Stacking of close-packed layers, with J₁, J₂, J₃, J₄, K and L

An infinite stack of close-packed layers has each layer in position A, B or C, unlike the one below. Let σᵢ = +1 if the step to layer i is A→B, B→C or C→A, and −1 otherwise. The energy is the sum over i of w = −J₁σᵢ₋₁σᵢ − J₂σᵢ₋₂σᵢ − J₃σᵢ₋₃σᵢ − J₄σᵢ₋₄σᵢ − Kσᵢ₋₃σᵢ₋₂σᵢ₋₁σᵢ − Lσᵢ₋₅σᵢ₋₃σᵢ₋₂σᵢ. Bound the least energy per layer, E₀, over all sequences, for (J₁, J₂, J₃, J₄, K, L) = (−1, −5, −4, −2, 1, −3), (4, 7, 7, −1, −5, −4) and (−4, −4, −2, −5, 5, −2).

Call a layer h if its two neighbours have the same position, and c otherwise. Then σ changes sign exactly at the h layers, so the letters fix every term. A sequence is a walk v → v′ on 16 states, the last four symbols, and w(x) is the cost of appending x. For any function u, u(v′) − u(v) telescopes, so E₀ ≥ min [w + u(v′) − u(v)] over all steps. Any cycle's mean cost is an upper bound, and the best u reaches the minimum mean cycle.

For (−1, −5, −4, −2, 1, −3), no step is cheaper than appending h to cccc, so E₀ ≥ −1 − 5 − 4 − 2 + 1 − 3 = −14. Let fₖ(v) = min [w + fₖ₋₁(v′)], with f₀ = 0, be the least cost of k steps from v.

v | w(c) | w(h) | f₁ | f₂ | f₃ | f₄ | f₅ | f₆ | f₇ | f₈ | f₉
cccc | 14 | −14 | −14 | −28 | −32 | −36 | −38 | −42 | −50 | −56 | −60
ccch | −14 | 14 | −14 | −18 | −22 | −24 | −28 | −36 | −42 | −46 | −50
cchc | 4 | −4 | −4 | −8 | −10 | −14 | −22 | −28 | −32 | −36 | −38
cchh | 0 | 0 | 0 | −2 | −12 | −16 | −24 | −26 | −32 | −38 | −44
chcc | 4 | −4 | −4 | −12 | −18 | −22 | −26 | −28 | −34 | −40 | −46
chch | −4 | 4 | −4 | −6 | −10 | −18 | −24 | −28 | −32 | −34 | −40
chhc | 2 | −2 | −2 | −12 | −16 | −20 | −26 | −32 | −36 | −40 | −44
chhh | 2 | −2 | −2 | −6 | −16 | −24 | −26 | −30 | −38 | −44 | −48
hccc | 8 | −8 | −8 | −22 | −26 | −30 | −32 | −36 | −44 | −50 | −54
hcch | −8 | 8 | −8 | −12 | −16 | −18 | −22 | −30 | −36 | −40 | −44
hchc | −2 | 2 | −2 | −6 | −14 | −20 | −24 | −28 | −30 | −36 | −42
hchh | 6 | −6 | −6 | −8 | −12 | −22 | −30 | −32 | −36 | −44 | −50
hhcc | 10 | −10 | −10 | −18 | −22 | −26 | −28 | −32 | −40 | −46 | −50
hhch | −10 | 10 | −10 | −12 | −16 | −24 | −30 | −34 | −38 | −40 | −46
hhhc | 8 | −8 | −8 | −18 | −20 | −24 | −32 | −38 | −42 | −46 | −48
hhhh | −4 | 4 | −4 | −12 | −22 | −24 | −28 | −36 | −42 | −46 | −50

Cutting the walk into free pieces of k steps gives E₀ ≥ min fₖ/k = −14, −14, −32/3, −9, −38/5, −7, −50/7, −7, −20/3. Karp's algorithm finds the cycle (ccchch) = 18R, which gives E₀ ≤ −14/3, leaving gaps of 50%, 50%, 32%, 23%, 16%, 13%, 13%, 13%, 11%. Gaps are relative to the full range of the energy per layer, from the minimum to the maximum mean cycle, 56/3. Take u = min [fₖ + (14/3)k] over k = 0 to 9. Then no excess Δ = w + u(v′) − u(v) + 14/3 is negative:

v | u | Δ(c) | Δ(h)
cccc | −56/3 | 56/3 | 0
ccch | −28/3 | 0 | 26
cchc | 0 | 14/3 | 0
cchh | −2 | 8/3 | 0
chcc | −4 | 0 | 4/3
chch | −2/3 | 0 | 4/3
chhc | −4 | 2 | 0
chhh | −20/3 | 10/3 | 0
hccc | −38/3 | 20/3 | 0
hcch | −10/3 | 0 | 14
hchc | −4/3 | 0 | 22/3
hchh | −8 | 44/3 | 0
hhcc | −26/3 | 32/3 | 0
hhch | −20/3 | 0 | 40/3
hhhc | −10 | 14 | 0
hhhh | −28/3 | 0 | 26/3

Δ vanishes along chch → hchc → chcc → hccc → ccch → cchc → chch, which repeats (ccchch), the polytype 18R with layers ABCABACABCACBCABCB, so E₀ = (J₂ + J₃ + J₄ + L − J₁ − K)/3 = −14/3. No other cycle ties. A cheapest fault, …(ccchch) cchch (ccchch)…, pays 4/3 on chcc → hcch. Now vary J₃ alone. As E₀ is concave, certificates at the crossings and limits (not shown) prove the whole table.

a ground state | E₀ | range
(cch) = 6H | (4 + 3J₃)/3 | J₃ ≤ −25/3
(cchch) = 15R | (3J₃ − 10)/5 | −25/3 ≤ J₃ ≤ −5
(ccchch) = 18R | (J₃ − 10)/3 | −5 ≤ J₃ ≤ −7/2
(ccchchhhhch) = 33R | (J₃ − 46)/11 | −7/2 ≤ J₃ ≤ −1/5
(ccchchhhch) = 20H | −21/5 | −1/5 ≤ J₃ ≤ 3/5
(chchhh) = 6H | (−12 − J₃)/3 | 3/5 ≤ J₃ ≤ 6
(chchh) = 10H | (−12 − 3J₃)/5 | 6 ≤ J₃ ≤ 23/3
(chh) = 9R | (2 − 3J₃)/3 | J₃ ≥ 23/3

For (4, 7, 7, −1, −5, −4), no step is cheaper than appending h to chch, so E₀ ≥ 4 − 7 − 7 − 1 − 5 − 4 = −20.

v | w(c) | w(h) | f₁ | f₂ | f₃ | f₄ | f₅
cccc | −8 | 8 | −8 | −16 | −24 | −32 | −40
ccch | 10 | −10 | −10 | −22 | −34 | −44 | −60
cchc | −6 | 6 | −6 | −24 | −40 | −48 | −56
cchh | −12 | 12 | −12 | −24 | −34 | −50 | −58
chcc | −18 | 18 | −18 | −34 | −42 | −50 | −58
chch | 20 | −20 | −20 | −24 | −36 | −46 | −62
chhc | −12 | 12 | −12 | −22 | −38 | −46 | −54
chhh | −6 | 6 | −6 | −10 | −20 | −36 | −44
hccc | −16 | 16 | −16 | −24 | −32 | −40 | −48
hcch | 18 | −18 | −18 | −30 | −42 | −52 | −68
hchc | −14 | 14 | −14 | −32 | −48 | −56 | −64
hchh | −4 | 4 | −4 | −16 | −26 | −42 | −50
hhcc | −10 | 10 | −10 | −26 | −34 | −42 | −50
hhch | 12 | −12 | −12 | −16 | −28 | −38 | −54
hhhc | −4 | 4 | −4 | −14 | −30 | −38 | −46
hhhh | −14 | 14 | −14 | −18 | −28 | −44 | −52

So E₀ ≥ min fₖ/k = −20, −17, −16, −14, −68/5. Karp's algorithm finds the cycle (cccchh) = 18R, which gives E₀ ≤ −26/3, leaving gaps of 44%, 32%, 29%, 21%, 19%. Gaps are relative to the full range, 77/3. Take u = min [fₖ + (26/3)k] over k = 0 to 5. Then no excess Δ = w + u(v′) − u(v) + 26/3 is negative:

v | u | Δ(c) | Δ(h)
cccc | 0 | 2/3 | 0
ccch | −50/3 | 64/3 | 0
cchc | −14 | 0 | 10
cchh | −46/3 | 0 | 104/3
chcc | −50/3 | 0 | 56/3
chch | −56/3 | 76/3 | 0
chhc | −12 | 0 | 22
chhh | −4/3 | 0 | 20/3
hccc | −22/3 | 0 | 46/3
hcch | −74/3 | 112/3 | 0
hchc | −22 | 0 | 26
hchh | −22/3 | 0 | 56/3
hhcc | −26/3 | 0 | 8/3
hhch | −32/3 | 28/3 | 0
hhhc | −4 | 0 | 6
hhhh | −28/3 | 0 | 68/3

Δ vanishes along cchh → chhc → hhcc → hccc → cccc → ccch → cchh, which repeats (cccchh), the polytype 18R with layers ABCABCBCABCACABCAB, so E₀ = (K + L − J₁ − J₂ − J₃ − J₄)/3 = −26/3. No other cycle ties. A cheapest fault, …(cccchh) ccccchh (cccchh)…, pays 2/3 on cccc → cccc. Now vary J₃ alone.

a ground state | E₀ | range
(cch) = 6H | 3 + J₃ | J₃ ≤ −12
(ccch) = 8H | (J₃ − 6)/2 | −12 ≤ J₃ ≤ −10
(cchh) = 12R | −8 | −10 ≤ J₃ ≤ 5
(cccchh) = 18R | (−19 − J₃)/3 | 5 ≤ J₃ ≤ 8
(c) = 3C | −1 − J₃ | J₃ ≥ 8

For (−4, −4, −2, −5, 5, −2), no step is cheaper than appending h to hhhc, so E₀ ≥ −4 − 4 + 2 − 5 − 5 − 2 = −18.

v | w(c) | w(h) | f₁ | f₂ | f₃ | f₄ | f₅ | f₆ | f₇ | f₈ | f₉
cccc | 12 | −12 | −12 | −26 | −34 | −34 | −48 | −52 | −62 | −70 | −74
ccch | −14 | 14 | −14 | −22 | −22 | −36 | −40 | −50 | −58 | −62 | −68
cchc | 8 | −8 | −8 | −8 | −22 | −26 | −36 | −44 | −48 | −54 | −60
cchh | 10 | −10 | −10 | −14 | −24 | −32 | −36 | −42 | −48 | −56 | −64
chcc | −2 | 2 | −2 | −10 | −24 | −32 | −32 | −46 | −50 | −60 | −68
chch | 0 | 0 | 0 | −14 | −18 | −28 | −36 | −40 | −46 | −52 | −60
chhc | 14 | −14 | −14 | −18 | −24 | −28 | −38 | −46 | −50 | −58 | −62
chhh | 4 | −4 | −4 | −14 | −22 | −26 | −32 | −38 | −46 | −54 | −58
hccc | 8 | −8 | −8 | −22 | −30 | −30 | −44 | −48 | −58 | −66 | −70
hcch | −10 | 10 | −10 | −18 | −18 | −32 | −36 | −46 | −54 | −58 | −64
hchc | 4 | −4 | −4 | −4 | −18 | −22 | −32 | −40 | −44 | −50 | −56
hchh | 14 | −14 | −14 | −18 | −28 | −36 | −40 | −46 | −52 | −60 | −68
hhcc | 2 | −2 | −2 | −12 | −20 | −28 | −34 | −42 | −48 | −56 | −64
hhch | −4 | 4 | −4 | −10 | −14 | −24 | −32 | −36 | −44 | −48 | −56
hhhc | 18 | −18 | −18 | −22 | −28 | −32 | −42 | −50 | −54 | −62 | −66
hhhh | 0 | 0 | 0 | −18 | −22 | −28 | −32 | −42 | −50 | −54 | −62

So E₀ ≥ min fₖ/k = −18, −13, −34/3, −9, −48/5, −26/3, −62/7, −35/4, −74/9. Karp's algorithm finds the cycle (chhhh) = 15R, which gives E₀ ≤ −32/5, leaving gaps of 63%, 36%, 27%, 14%, 17%, 12%, 13%, 13%, 9.9%. Gaps are relative to the full range, 92/5. Take u = min [fₖ + (32/5)k] over k = 0 to 9. Then no excess Δ = w + u(v′) − u(v) + 32/5 is negative:

v | u | Δ(c) | Δ(h)
cccc | −94/5 | 92/5 | 0
ccch | −66/5 | 0 | 136/5
cchc | −28/5 | 48/5 | 0
cchh | −32/5 | 76/5 | 0
chcc | −52/5 | 0 | 48/5
chch | −4 | 44/5 | 0
chhc | −38/5 | 108/5 | 0
chhh | −14/5 | 8/5 | 0
hccc | −74/5 | 52/5 | 0
hcch | −46/5 | 0 | 96/5
hchc | −8/5 | 8/5 | 0
hchh | −52/5 | 116/5 | 0
hhcc | −32/5 | 0 | 8/5
hhch | 0 | 4/5 | 0
hhhc | −58/5 | 148/5 | 0
hhhh | −26/5 | 0 | 32/5

Δ vanishes along hhhh → hhhc → hhch → hchh → chhh → hhhh, which repeats (chhhh), the polytype 15R with layers ABCBCBCACACABAB, so E₀ = (3J₁ − J₂ − J₃ + 3J₄ − K + 3L)/5 = −32/5. No other cycle ties. A cheapest fault, …(chhhh) chchhhh (chhhh)…, pays 4/5 on hhch → hchc. Now vary J₂ alone.

a ground state | E₀ | range
(ch) = 4H | 2 + J₂ | J₂ ≤ −10
(chchhh) = 6H | (J₂ − 14)/3 | −10 ≤ J₂ ≤ −11/2
(chchhhh) = 14H | (J₂ − 40)/7 | −11/2 ≤ J₂ ≤ −13/3
(chhhh) = 15R | (−36 − J₂)/5 | −13/3 ≤ J₂ ≤ 4
(h) = 2H | −4 − J₂ | J₂ ≥ 4